Counting the levels of the Haken exciton potential

In the continuum in three dimensions, H = −½∇² + V(r) in atomic units, with V(r) = −(1 + 2(e^(−0.5r) + e^(−r)))/r. For E = −0.01, −0.02 and −0.04, limit the number N(ℓ) of levels below E with angular momentum ℓ, and the total Σ(2ℓ + 1)N(ℓ).

Limits and their constants are rounded outwards to the digits shown (lower ones down, upper ones up), before being turned into whole counts; bounds on q may have an extra margin. The tables' limits and the percentages come from the printed numbers.

In t = ln r, N(ℓ) counts the levels of −d²/dt² − q below −λ², where λ = ℓ + ½ and q = r²(E − V)/0.5. At E = −0.01, q = r(2 − 0.02r + 4e^(−0.5r) + 4e^(−r)), which peaks at r ≈ 50 and vanishes at 100. As q ≤ 50.01 ≤ 7.5², only ℓ ≤ 6 can count (Hardy). Each nodal interval needs its own share of ∫q₊^p dt, where q₊ = max(q, 0) (Bargmann for p = 1, otherwise Glaser–Martin–Grosse–Thirring):
∫q₊ dt ≈ 112.00, times 1/2, gives N ≤ 56.01/λ
∫q₊² dt ≈ 3444.7, times 3/16, gives N ≤ 645.9/λ³
∫q₊⁴ dt ≈ 5729600, times 945/8192, gives N ≤ 661000/λ⁷
∫√q₊ dt ≈ 26.444, times 2/π, gives N ≤ 16.84, as V is monotonic (Calogero–Cohn)
Solvable wells in t, with y ∝ r^b, give both limits. Morse's c + A(2y − y²) has ⌈(√A − √(λ² − c))/|b| − ½⌉ levels. A negative count means none. Interval arithmetic proves:
(a) Aimed at ℓ = 0, y = r/50 allows q ≥ 50(2y − y²), so N ≥ ⌈6.571 − λ⌉.
(b) Aimed at ℓ = 4, y = r/50 allows q ≤ 5.01 + 45(2y − y²), so N ≤ ⌈6.209 − √(λ² − 5.01)⌉ for λ² > 5.01.
(c) Aimed at ℓ = 0, y = (r/43)^(3/4) allows q ≤ 0.09 + 53(2y − y²), so N ≤ ⌈9.207 − 4√(λ² − 0.09)/3⌉.
The table has the three integral limits that depend on λ, which are to be rounded down, and the lettered ones, which are to be rounded up. Then come the range that all the limits prove, Calogero and Cohn's included, and the true N from a validated node count.
ℓ | p=1 | p=2 | p=4 | (a) | (b) | (c) | proved | N
0 | 112.1 | 5170 | 84700000 | 6.07 | none | 8.68 | 7–9 | 8
1 | 37.4 | 192 | 38700 | 5.07 | none | 7.25 | 6–8 | 7
2 | 22.5 | 41.4 | 1090 | 4.07 | 5.10 | 5.90 | 5–6 | 5
3 | 16.1 | 15.1 | 103 | 3.07 | 3.52 | 4.56 | 4 | 4
4 | 12.5 | 7.09 | 17.7 | 2.07 | 2.31 | 3.23 | 3 | 3
5 | 10.2 | 3.89 | 4.35 | 1.07 | 1.19 | 1.89 | 2 | 2
6 | 8.62 | 2.36 | 1.35 | 0.07 | 0.11 | 0.55 | 1 | 1
The total, 144, is bracketed by 7 + 18 + 25 + 28 + 27 + 22 + 13 = 140 and 9 + 24 + 30 + 28 + 27 + 22 + 13 = 153. For ℓ ≤ 6, Bargmann alone allows 767, and all the integrals 358. Numerically, as λ rises from ½, N drops at λ ≈ 0.84, 1.61, 2.27, 2.85, 3.62, 4.58, 5.57 and 6.57. These have Σλ ≈ 27.91 and Σλ³ ≈ 639.5, which are 50% and 99% of their Lieb–Thirring limits, 56.01 and 645.9.

At E = −0.02, q = r(2 − 0.04r + 4e^(−0.5r) + 4e^(−r)), which peaks at r ≈ 25 and vanishes at 50.0. As q ≤ 25.01 ≤ 5.5², only ℓ ≤ 4 can count. The integrals are about 62.000, 941.80, 369930 and 19.953, so N ≤ 31.01/λ, 176.6/λ³, 42680/λ⁷ and 12.71.
(a) Aimed at ℓ = 0, y = r/25 allows q ≥ 25(2y − y²), so N ≥ ⌈4.500 − λ⌉.
(b) Aimed at ℓ = 3, y = r/25 allows q ≤ 5.01 + 20(2y − y²), so N ≤ ⌈3.973 − √(λ² − 5.01)⌉ for λ² > 5.01.
(c) Aimed at ℓ = 0, y = (r/20)^(3/4) allows q ≤ 31(2y − y²), so N ≤ ⌈6.924 − 4λ/3⌉.
ℓ | p=1 | p=2 | p=4 | (a) | (b) | (c) | proved | N
0 | 62.1 | 1420 | 5470000 | 4.00 | none | 6.26 | 4–7 | 6
1 | 20.7 | 52.4 | 2500 | 3.00 | none | 4.93 | 3–5 | 5
2 | 12.5 | 11.4 | 69.93 | 2.00 | 2.86 | 3.60 | 2–3 | 3
3 | 8.86 | 4.12 | 6.64 | 1.00 | 1.29 | 2.26 | 1–2 | 2
4 | 6.90 | 1.94 | 1.15 | 0.00 | 0.07 | 0.93 | 0–1 | 1
The total, 59, is bracketed by 4 + 9 + 10 + 7 = 30 and 7 + 15 + 15 + 14 + 9 = 60.

At E = −0.04, q = 2r(1 − 0.04r + 2e^(−0.5r) + 2e^(−r)), which peaks at r ≈ 12 and vanishes at 25.0. As q ≤ 12.61 ≤ 4.5², only ℓ ≤ 3 can count. The integrals are about 37.000, 311.04, 31478 and 15.386, so N ≤ 18.50/λ, 58.32/λ³, 3632/λ⁷ and 9.80.
(a) Aimed at ℓ = 0, y = r/12 allows q ≥ 12(2y − y²), so N ≥ ⌈2.964 − λ⌉.
(b) Aimed at ℓ = 2, y = (r/11)^(3/4) allows q ≤ 3.18 + 9.6(2y − y²), so N ≤ ⌈3.632 − 4√(λ² − 3.18)/3⌉ for λ² > 3.18.
(c) Aimed at ℓ = 0, y = (r/9.6)^(2/3) allows q ≤ 15(2y − y²), so N ≤ ⌈5.310 − 3λ/2⌉.
ℓ | p=1 | p=2 | p=4 | (a) | (b) | (c) | proved | N
0 | 37.0 | 467 | 465000 | 2.46 | none | 4.56 | 3–5 | 4
1 | 12.4 | 17.3 | 213 | 1.46 | none | 3.06 | 2–4 | 3
2 | 7.40 | 3.74 | 5.96 | 0.46 | 1.30 | 1.56 | 1–2 | 2
3 | 5.29 | 1.37 | 0.57 | −0.54 | −0.38 | 0.06 | 0 | 0
The total, 23, is bracketed by 3 + 6 + 5 = 14 and 5 + 12 + 10 = 27.

Where the rounded working above lands on a short decimal, the bound is taken one unit further out, to allow for the digits not shown.